Does a sum of classical squares stay positive?

(a) On the line, with [x, p] = i, let H be the Weyl-ordered operator with the symbol h = (3x² + p² − 2)² + (1/2)(x² − 1)². Prove or refute the claim H ≥ 0, and enclose E₀, the infimum of ⟨H⟩.
(b) As in (a), with h = (3x² + p² − 2)² + (x² − 1)².
(c) As in (a), with h = (3x² + p² − 2)² + 2(x² − 1)².

Bounds are rounded outwards (lower ones down, upper ones up). Gaps and percentages come from the rounded numbers as printed.

(a) Expanded, h = 19x⁴/2 + 6x²p² + p⁴ − 13x² − 4p² + 9/2. Weyl ordering turns x²p² into px²p − 1/2. So H = p⁴ + 6px²p − 4p² + (19/2)x⁴ − 13x² + 3/2.

H is real, so take ψ real. Products are reduced by parts: ∫fψψ′ = −½∫f′ψ², ∫fψ′ψ″ = −½∫f′ψ′² and ∫fψψ″ = ∫(½f″ψ² − fψ′²).

The squares
  ‖ψ″ − 3x²ψ + (17/8)ψ‖² = ⟨p⁴ + 6px²p − (17/4)p² + 9x⁴ − (51/4)x² − 95/64⟩
  (1/2)‖x²ψ − (1/2)ψ‖² = ⟨(1/2)x⁴ − (1/2)x² + 1/8⟩
  (1/4)‖ψ′ + xψ‖² = ⟨(1/4)p² + (1/4)x² − 1/4⟩
add up to ⟨H − 199/64⟩, so E₀ ≥ 199/64 > 3.109.

Mixing xψ′ into the squares does better:
  ‖ψ″ + (61/20)x²ψ + (69/20)xψ′ + (7/4)ψ‖² = ⟨p⁴ + (2321/400)px²p − (139/20)p² + (3721/400)x⁴ − (8357/400)x² + 25/8⟩
  (79/400)‖x²ψ + (71/79)xψ′ − (15/79)ψ‖² = ⟨(5041/31600)px²p + (79/400)x⁴ − (243/400)x² + 129/3160⟩
  (3/79)‖xψ′ − (1/10)ψ‖² = ⟨(3/79)px²p + 33/7900⟩
  (59/20)‖ψ′ + (100/59)xψ‖² = ⟨(59/20)p² + (500/59)x² − 5⟩
  (3/118)‖xψ‖² = ⟨(3/118)x²⟩
These add up to ⟨H − 333/100⟩, so E₀ ≥ 333/100 = 3.33.

The state e^(−5x²/6) has ⟨p⁴⟩ = 25/12, ⟨px²p⟩ = 3/4, ⟨p²⟩ = 5/6, ⟨x⁴⟩ = 27/100 and ⟨x²⟩ = 3/10, so E₀ ≤ 25/12 + 9/2 − 10/3 + 513/200 − 39/10 + 3/2 = 683/200 = 3.415.

So 3.330 ≤ E₀ ≤ 3.415, a gap of 2.5% of |E₀|. Numerically (uncertified) E₀ ≈ 3.4078. On the same scale the lower bounds 3.109 and 3.330 miss it by 8.8% and 2.3%, and the upper by 0.21%. The claim holds here. It can fail: the symbol x²p² gives px²p − 1/2, whose infimum is −1/4.

(b) Expanded, h = 10x⁴ + 6x²p² + p⁴ − 14x² − 4p² + 5. So H = p⁴ + 6px²p − 4p² + 10x⁴ − 14x² + 2.

The squares
  ‖ψ″ − 3x²ψ + (9/4)ψ‖² = ⟨p⁴ + 6px²p − (9/2)p² + 9x⁴ − (27/2)x² − 15/16⟩
  ‖x²ψ − (1/2)ψ‖² = ⟨x⁴ − x² + 1/4⟩
  (1/2)‖ψ′ + xψ‖² = ⟨(1/2)p² + (1/2)x² − 1/2⟩
add up to ⟨H − 51/16⟩, so E₀ ≥ 51/16 > 3.18.

The state e^(−5x²/6) has ⟨p⁴⟩ = 25/12, ⟨px²p⟩ = 3/4, ⟨p²⟩ = 5/6, ⟨x⁴⟩ = 27/100 and ⟨x²⟩ = 3/10, so E₀ ≤ 25/12 + 9/2 − 10/3 + 27/10 − 21/5 + 2 = 15/4 = 3.75.

So 3.18 ≤ E₀ ≤ 3.75, a gap of 15% of |E₀|. Numerically (uncertified) E₀ ≈ 3.743. On the same scale the lower bound misses it by 15%, and the upper by 0.19%. The claim holds here.

(c) Expanded, h = 11x⁴ + 6x²p² + p⁴ − 16x² − 4p² + 6. So H = p⁴ + 6px²p − 4p² + 11x⁴ − 16x² + 3.

The squares
  ‖ψ″ − 3x²ψ + (7/3)ψ‖² = ⟨p⁴ + 6px²p − (14/3)p² + 9x⁴ − 14x² − 5/9⟩
  2‖x²ψ − (2/3)ψ‖² = ⟨2x⁴ − (8/3)x² + 8/9⟩
  (2/3)‖ψ′ + xψ‖² = ⟨(2/3)p² + (2/3)x² − 2/3⟩
add up to ⟨H − 10/3⟩, so E₀ ≥ 10/3 > 3.33.

The state e^(−5x²/6) has ⟨p⁴⟩ = 25/12, ⟨px²p⟩ = 3/4, ⟨p²⟩ = 5/6, ⟨x⁴⟩ = 27/100 and ⟨x²⟩ = 3/10, so E₀ ≤ 25/12 + 9/2 − 10/3 + 297/100 − 24/5 + 3 = 221/50 = 4.42.

So 3.33 ≤ E₀ ≤ 4.42, a gap of 25% of |E₀|. Numerically (uncertified) E₀ ≈ 4.412. On the same scale the lower bound misses it by 25%, and the upper by 0.18%. The claim holds here.